Consistent marginals for the spin-2 XXZ chain with biquadratic exchange

Each site n ∈ ℤ has a spin Sₙ of length 2 (ħ = 1), and

H = Σₙ [SˣₙSˣₙ₊₁ + SʸₙSʸₙ₊₁ + 2 SᶻₙSᶻₙ₊₁ + 0.1 (Sₙ·Sₙ₊₁)²].

Bound the ground-state energy per site, e, by requiring a cluster's density matrix to look translation invariant.

Gaps and percentages come from the printed, rounded numbers, unless stated otherwise.

On S₁S₂S₃, sharing each term equally among its copies gives

K = (1/2) (Sˣ₁Sˣ₂ + Sʸ₁Sʸ₂ + Sˣ₂Sˣ₃ + Sʸ₂Sʸ₃) + Sᶻ₁Sᶻ₂ + Sᶻ₂Sᶻ₃ + (1/20) [(S₁·S₂)² + (S₂·S₃)²],

whose translates add up to H. The lowest sectors of K begin at −3.674 for total Sᶻ = 0 (19 states), −4.865 for ±1 (18) and −6.12983 for ±2 (15). So e ≥ −6.1299 (bounds are verified and rounded outwards). Averaged over translations, the true state has the same reduced density matrix (marginal) on S₁S₂ and S₂S₃, and minimizing ⟨K⟩ under that condition raises the bound to −6.0997. To see what matters, each row below requires one more operator to have the same mean on all its copies in the cluster. Each was picked for its gain and simplicity, from up to 13 tried at that step.

operator | copies' means in the previous optimal density matrix | e ≥ | part of the full gain so far | lost if only this row is dropped (from unrounded values)
(Sᶻₙ)² | 3.956, 3.913, 3.956 | −6.1007 | 97% | 12%
Sᶻₙ(Sᶻₙ₊₁)³ | −15.685, −15.680 | −6.1006 | 97% | 3%
(Sᶻₙ)³Sᶻₙ₊₁ | −15.678, −15.687 | −6.0998 | 99.7% | 3%

The multipliers of these conditions add terms that cancel between translates. Rounded, they give the certificate

K′ = 0.5 (Sˣ₁Sˣ₂ + Sʸ₁Sʸ₂) + 0.5 (Sˣ₂Sˣ₃ + Sʸ₂Sʸ₃) + Sᶻ₁Sᶻ₂ + Sᶻ₂Sᶻ₃ + 0.05 (S₁·S₂)² + 0.05 (S₂·S₃)² + 0.695 (Sᶻ₁)² − 1.39 (Sᶻ₂)² + 0.695 (Sᶻ₃)² − 0.125 Sᶻ₁(Sᶻ₂)³ + 0.125 Sᶻ₂(Sᶻ₃)³ + 0.125 (Sᶻ₁)³Sᶻ₂ − 0.125 (Sᶻ₂)³Sᶻ₃.

The lowest sectors of K′ begin at −6.094 for total Sᶻ = 0, −6.096 for ±1 and −6.09982 for ±2. So e ≥ −6.0999. The last row's −6.0998 uses the multipliers before rounding, and the full −6.0997 uses all the conditions, in separate certificates.

On S₁…S₄, equal shares give −6.11906, and equal marginals on S₁S₂S₃ and S₂S₃S₄ give −6.09901.

operator | copies' means in the previous optimal density matrix | e ≥ | part of the full gain so far
SᶻₙSᶻₙ₊₁ | −3.939, −3.915, −3.939 | −6.10164 | 87%
SˣₙSˣₙ₊₁ + SʸₙSʸₙ₊₁ | −0.40, −0.29, −0.40 | −6.09935 | 98%

Rounded, the multipliers of these conditions give

K″ = 0.314 (Sˣ₁Sˣ₂ + Sʸ₁Sʸ₂) + 0.374 (Sˣ₂Sˣ₃ + Sʸ₂Sʸ₃) + 0.312 (Sˣ₃Sˣ₄ + Sʸ₃Sʸ₄) + 0.221 Sᶻ₁Sᶻ₂ + 1.574 Sᶻ₂Sᶻ₃ + 0.205 Sᶻ₃Sᶻ₄ + 0.033 (S₁·S₂)² + 0.034 (S₂·S₃)² + 0.033 (S₃·S₄)².

The lowest sectors of K″ begin at −6.099362 for total Sᶻ = 0, −6.096 for ±1 and −5.924 for ±2. So e ≥ −6.09937. The last row's −6.09935 uses the multipliers before rounding, and the full −6.09901 uses all the conditions, in separate certificates.

Matrix-product states of bond dimension χ give e ≤ −6.0915 (χ = 2), −6.09840 (χ = 4) and −6.09841 (χ = 8 to 32). The best product state found has −6.00000, so the correlation energy is about 0.09841. The table's three lower bounds impose no condition, equal means for the terms of H, and equal marginals. The gap from the third to −6.09841 is given relative to the correlation energy.

cluster | states | no condition | terms of H | marginals | gap | time
S₁S₂ | 25 | −6.213 | −6.213 | −6.213 | 116% | 0.4 s
S₁S₂S₃ | 125 | −6.1299 | −6.1299 | −6.0997 | 1.3% | 0.1 s
S₁…S₄ | 625 | −6.11906 | −6.09933 | −6.09901 | 0.61% | 0.8 s

Hence −6.09901 ≤ e ≤ −6.09841. The lower bound comes from the marginals on S₁…S₄, by a separate certificate that is not printed. On S₁…S₄, operators outside H close 35% of the gap left at −6.09933.

uncertified mean | optimum on 3 spins | on 4 | trial state
SˣₙSˣₙ₊₁ + SʸₙSʸₙ₊₁ | −0.352 | −0.351 | −0.346
SᶻₙSᶻₙ₊₁ | −3.938 | −3.939 | −3.940
(Sₙ·Sₙ₊₁)² | 21.287 | 21.301 | 21.281
(Sᶻₙ)² | 3.948 | 3.949 | 3.950
Sᶻₙ(Sᶻₙ₊₁)³ | −15.683 | −15.687 | −15.693
(Sᶻₙ)³Sᶻₙ₊₁ | −15.683 | −15.687 | −15.693

The optimum has entropy 1.12 bits on S₁S₂S₃ but 1.15 on S₁S₂, a drop that no translation-invariant state can have. On S₁…S₄ the drop is 1.1 bits.

With coefficient g on O = (Sₙ·Sₙ₊₁)², equal marginals within S₁S₂S₃ and freshly optimized trial states with χ ≤ 16 give:

g | e ≥ | e ≤ | product state | gap | ⟨O⟩ at the optimum | in the trial state
0.05 | −7.1855 | −7.1824 | −7.0000 | 1.7% | 22.112 | 22.037
0.1 | −6.0997 | −6.09841 | −6.00000 | 1.3% | 21.287 | 21.281
0.15 | −5.0622 | −5.0599 | −5.0000 | 3.8% | 20.125 | 20.191
0.2 | −4.0966 | −4.0870 | −4.0000 | 11% | 18.376 | 18.636
0.3 | −2.500 | −2.433 | −2.000 | 15% | 13.373 | 14.245